Classical spins with off-diagonal and Dzyaloshinskii–Moriya terms on the triangular lattice, with J₁, Γ₁, D₁ and J₂

The infinite triangular lattice consists of the integer points (x, y), with metric R² = x² + xy + y². Each site has a classical unit vector S in three dimensions, and each pair of class 1 has the energy J₁ S·S′ − Γ₁ n_αn_β(S_αS′_β + S_βS′_α) + D₁ n·(S×S′) and each pair of class 2 has the energy J₂ S·S′. For the separation (x, y) from S to S′, n is the shortest integer vector along (x + y, −x, −y), and α, β are the axes on which n is not zero.

class | R² | example | pairs per site
1 | 1 | (0,0) to (1,0) | 3
2 | 3 | (0,0) to (1,1) | 3

Bound the ground-state energy per site, E₀, for (J₁, Γ₁, D₁, J₂) = (−2, 3, −4, −3), (−1, −5, 1, 2), (1, 2, 1, 1) and (6, −4, 2, −3).

Decimal bounds, including those on singular values, are rounded outwards (lower ones down, upper ones up). Gaps come from the printed bounds.

The Luttinger–Tisza method relaxes |S| = 1 on every site to ⟨|S|²⟩ = 1 on average. The energy is then a quadratic form in Fourier modes, so E₀ ≥ min λ(k), where λ is the lowest eigenvalue of Λ = ½ Σ M e^(ik·r), summed over the separations r, with M the matrix of a bond S·MS′. Here k·r = ux + vy. The nonzero upper entries are
Λ(x,x) = Λ(y,y) = Λ(z,z) = J₁(cos u + cos(u−v) + cos v) + J₂(cos(2u−v) + cos(u+v) + cos(u−2v))
Λ(x,y) = Γ₁ cos u + D₁(i sin(u−v) − i sin v)
Λ(x,z) = Γ₁ cos v + D₁(i sin u + i sin(u−v))
Λ(y,z) = Γ₁ cos(u−v) + D₁(i sin u + i sin v)

Symmetric points of the zone, with some exact eigenvalues, are:
k₁ = (0°, 0°): 3J₁ − Γ₁ + 3J₂ (×2), 3J₁ + 2Γ₁ + 3J₂
k₂ = (180°, 0°): −J₁ − Γ₁ − J₂ (×2), 2Γ₁ − J₁ − J₂
k₃ = (−120°, 120°): (6J₂ − 3J₁ − 2Γ₁)/2, (Γ₁ + 6J₂ − 3J₁)/2 (×2)

For (−2, 3, −4, −3), the largest singular value of M is at most 7.179 in class 1 and 3 in class 2, so term by term E₀ ≥ −3·7.179 − 3·3 ≥ −30.54.
In floating point, λ = −18, 2, −9 at the symmetric points. The least found is −18, at k₁. A grid of N steps along each reciprocal period misses at most B(2π/N)²/8, where B sums bounds on Λ's second derivatives in those phases. With B = 74, the grids N = 8, 64, 8192 (refined only where needed, in interval arithmetic) each have the least λ = −18, and so prove E₀ ≥ −23.8, −18.090, −18.0001.
Parallel spins along (0,1,−1) have energies per site, coupling by coupling, of (−6, −3, 0, −9) and E = −18. So −18.0001 ≤ E₀ ≤ −18. Relative to the size of the upper bound, the gaps were 70% (terms) and 0.00056% (Luttinger–Tisza, all from the grid and rounding).

For (−1, −5, 1, 2), the largest singular value of M is at most 6.275 in class 1 and 2 in class 2, so term by term E₀ ≥ −3·6.275 − 3·2 ≥ −24.83.
Here λ = −7, −11, 5 at the symmetric points. The least found is −11, at k₂. With B = 52, the grids N = 8, 64, 8192 each have the least λ = −11, and so prove E₀ ≥ −15.1, −11.063, −11.0001.
Collinear spins with periods (1,0), (−1,2), pointing along [−1,−1,1] at (0,0); [1,1,−1] at (0,1), have energies (1, −10, 0, −2) and E = −11. So −11.0001 ≤ E₀ ≤ −11. The gaps were 126% (terms) and 0.00091% (Luttinger–Tisza, all from the grid and rounding).

For (1, 2, 1, 1), the largest singular value of M is at most 3.450 in class 1 and 1 in class 2, so term by term E₀ ≥ −3·3.450 − 3·1 ≥ −13.35.
Here λ = 4, −4, −1/2 at the symmetric points. The least found is −5.1296, at k = (134.4°, 0°). With B = 28, the grids N = 8, 64, 8192 have the least λ = −5.1293, −5.1293, −5.12959, and so prove E₀ ≥ −7.3, −5.164, −5.1296. The eigenvector there is elliptical, with axis ratio 0.78.
Noncoplanar spins, optimized in the 29-site cell with periods (1,0), (−14,29) (directions not listed), have energies (−0.44769, −1.64150, −1.61208, −1.39387) and E ≤ −5.0951. So −5.1296 ≤ E₀ ≤ −5.0951. The gaps were 162% (terms) and 0.68% (Luttinger–Tisza).

For (6, −4, 2, −3), the largest singular value of M is 10 in class 1 and 3 in class 2, so term by term E₀ ≥ −3·10 − 3·3 = −39.
Here λ = 1, −11, −20 at the symmetric points. The least found is −20.4059, at k = (233.3°, 106.6°). With B = 84, the grids N = 8, 64, 8192 have the least λ = −19.8128, −20.3875, −20.4059, and so prove E₀ ≥ −26.3, −20.489, −20.4060. The eigenvector there is elliptical, with axis ratio 0.064.
Coplanar spins with periods (1,1), (−1,2), pointing along [1,0,−1] at (0,0); [−1,1,0] at (1,0); [0,−1,1] at (0,1), have energies (−9, −2, 0, −9) and E = −20. So −20.4060 ≤ E₀ ≤ −20. The gaps were 95% (terms) and 2.0% (Luttinger–Tisza).